A Schur complement for Rydberg atoms with blockade on a graph of six sites and ten bonds

The bonds ⟨ij⟩ are 1–2, 1–3, 1–4, 2–4, 2–5, 3–4, 3–5, 3–6, 4–6, 5–6. Each atom is 0 or 1 (excited, at energy δ), and bonded atoms are never both excited. Each allowed flip has amplitude −g. Enclose the lowest eigenvalue E₀ for
  (a) g = 2; δ = 1
  (b) g = 1; δ = 4
  (c) g = 3 on sites 3, 4 and 1 elsewhere; δ = −4 on sites 1, 6 and −6 elsewhere

Bounds, including intermediate ones, are rounded outwards (lower ones down, upper ones up). Percentages come from the rounded numbers as printed.

(a) No off-diagonal element is positive, so by Perron–Frobenius some ground state is nonnegative and has every symmetry. Up to the site permutation (1 6)(2 5)(3 4), the amplitudes (with their weights) are ψ₁ on 000000 (1), ψ₂ on 100000 (2), ψ₃ on 010000 (2), ψ₄ on 001000 (2), ψ₅ on 100010 (2), ψ₆ on 100001 (1), ψ₇ on 011000 (2). The weight w counts the configurations that share an amplitude. H is symmetric for the squared norm Σ wψ², and ⟨H⟩ = Σ wψ(Hψ)/Σ wψ². On the amplitudes, H acts as
  (Hψ)₁ = −4ψ₂ − 4ψ₃ − 4ψ₄
  (Hψ)₂ = −2ψ₁ + ψ₂ − 2ψ₅ − 2ψ₆
  (Hψ)₃ = −2ψ₁ + ψ₃ − 2ψ₅ − 2ψ₇
  (Hψ)₄ = −2ψ₁ + ψ₄ − 2ψ₇
  (Hψ)₅ = −2ψ₂ − 2ψ₃ + 2ψ₅
  (Hψ)₆ = −4ψ₂ + 2ψ₆
  (Hψ)₇ = −2ψ₃ − 2ψ₄ + 2ψ₇

Single out ψ₁, which has the lowest diagonal entry. Call its index a, and write Hₐₖ for the coefficient of ψₖ in (Hψ)ₐ. The block Q of the other amplitudes has no positive off-diagonal element. So for any positive vector u, it exceeds the diagonal matrix of the ratios dₖ = (Qu)ₖ/uₖ by a sum of squares. Eliminating those amplitudes then proves H ≥ E, if E is below every dₖ and Σₖ HₐₖHₖₐ/(dₖ − E) ≤ Hₐₐ − E. With u = (1, …, 1) the ratios are −3, −3, −1, −2, −2, −2, and E = −6.35 passes:
  8/(−3 + 6.35) + 8/(−3 + 6.35) + 8/(−1 + 6.35) ≤ 6.2715 ≤ 6.35.

With u = (5, 5, 4, 3, 3, 3) the ratios are −7/5, −7/5, −1/2, −14/3, −14/3, −4, and E = −5.51 passes:
  8/(−7/5 + 5.51) + 8/(−7/5 + 5.51) + 8/(−1/2 + 5.51) ≤ 5.4898 ≤ 5.51.

For an upper bound, ψ = (13, 6, 6, 5, 3, 3, 3) has Hψ = (−68, −32, −32, −27, −18, −18, −16) and ⟨H⟩ = (−884 − 384 − 384 − 270 − 108 − 54 − 96)/(169 + 72 + 72 + 50 + 18 + 9 + 18) = −545/102 ≤ −5.3431. Second-order perturbation theory, Hₐₐ − Σₖ HₐₖHₖₐ/(Hₖₖ − Hₐₐ), gives −8 − 8 − 8 = −24, provably too low.

Hence −5.51 ≤ E₀ ≤ −5.3431, a gap of 3.1% of the trial energy's depth below the best unsymmetrized configuration (at 0). Numerically (uncertified) E₀ ≈ −5.3483, so the lower bound has 97% of the slack.

(b) Now
  (Hψ)₁ = −2ψ₂ − 2ψ₃ − 2ψ₄
  (Hψ)₂ = −ψ₁ + 4ψ₂ − ψ₅ − ψ₆
  (Hψ)₃ = −ψ₁ + 4ψ₃ − ψ₅ − ψ₇
  (Hψ)₄ = −ψ₁ + 4ψ₄ − ψ₇
  (Hψ)₅ = −ψ₂ − ψ₃ + 8ψ₅
  (Hψ)₆ = −2ψ₂ + 8ψ₆
  (Hψ)₇ = −ψ₃ − ψ₄ + 8ψ₇

Single out ψ₁. With u = (1, …, 1) the ratios are 2, 2, 3, 6, 6, 6, and E = −1.57 passes:
  2/(2 + 1.57) + 2/(2 + 1.57) + 2/(3 + 1.57) ≤ 1.5581 ≤ 1.57.

With u = (2, 2, 2, 1, 1, 1) the ratios are 3, 3, 7/2, 4, 4, 4, and E = −1.34 passes:
  2/(3 + 1.34) + 2/(3 + 1.34) + 2/(7/2 + 1.34) ≤ 1.3349 ≤ 1.34.

For an upper bound, ψ = (24, 5, 5, 5, 1, 1, 1) has Hψ = (−30, −6, −6, −5, −2, −2, −2) and ⟨H⟩ = (−720 − 60 − 60 − 50 − 4 − 2 − 4)/(576 + 50 + 50 + 50 + 2 + 1 + 2) = −900/731 ≤ −1.2311. Second-order perturbation theory gives −1/2 − 1/2 − 1/2 = −1.5, provably too low.

Hence −1.34 ≤ E₀ ≤ −1.2311, a gap of 8.8% of the trial energy's depth below the best unsymmetrized configuration (at 0). Numerically E₀ ≈ −1.2322, so the lower bound has 99% of the slack.

(c) Now
  (Hψ)₁ = −2ψ₂ − 2ψ₃ − 6ψ₄
  (Hψ)₂ = −ψ₁ − 4ψ₂ − ψ₅ − ψ₆
  (Hψ)₃ = −ψ₁ − 6ψ₃ − ψ₅ − 3ψ₇
  (Hψ)₄ = −3ψ₁ − 6ψ₄ − ψ₇
  (Hψ)₅ = −ψ₂ − ψ₃ − 10ψ₅
  (Hψ)₆ = −2ψ₂ − 8ψ₆
  (Hψ)₇ = −3ψ₃ − ψ₄ − 12ψ₇

Single out ψ₇. With u = (1, …, 1) the ratios are −10, −7, −8, −9, −12, −10, and E = −13.77 passes:
  9/(−8 + 13.77) + 1/(−9 + 13.77) ≤ 1.7695 ≤ −12 + 13.77 = 1.77.

With u = (3, 1, 5, 3, 2, 1) the ratios are −10, −10, −7, −9, −13, −10, and E = −13.59 passes:
  9/(−7 + 13.59) + 1/(−9 + 13.59) ≤ 1.5836 ≤ −12 + 13.59 = 1.59.

For an upper bound, ψ = (4, 1, 11, 5, 3, 0, 25) has Hψ = (−54, −11, −148, −67, −42, −2, −338) and ⟨H⟩ = (−216 − 22 − 3256 − 670 − 252 − 16900)/(16 + 2 + 242 + 50 + 18 + 1250) ≤ −13.5082. Second-order perturbation theory gives −12 − 3/2 − 1/6 ≈ −13.667, provably too low.

Hence −13.59 ≤ E₀ ≤ −13.5082, a gap of 5.4% of the trial energy's depth below the best unsymmetrized configuration (at −12). Numerically E₀ ≈ −13.5100, so the lower bound has 98% of the slack.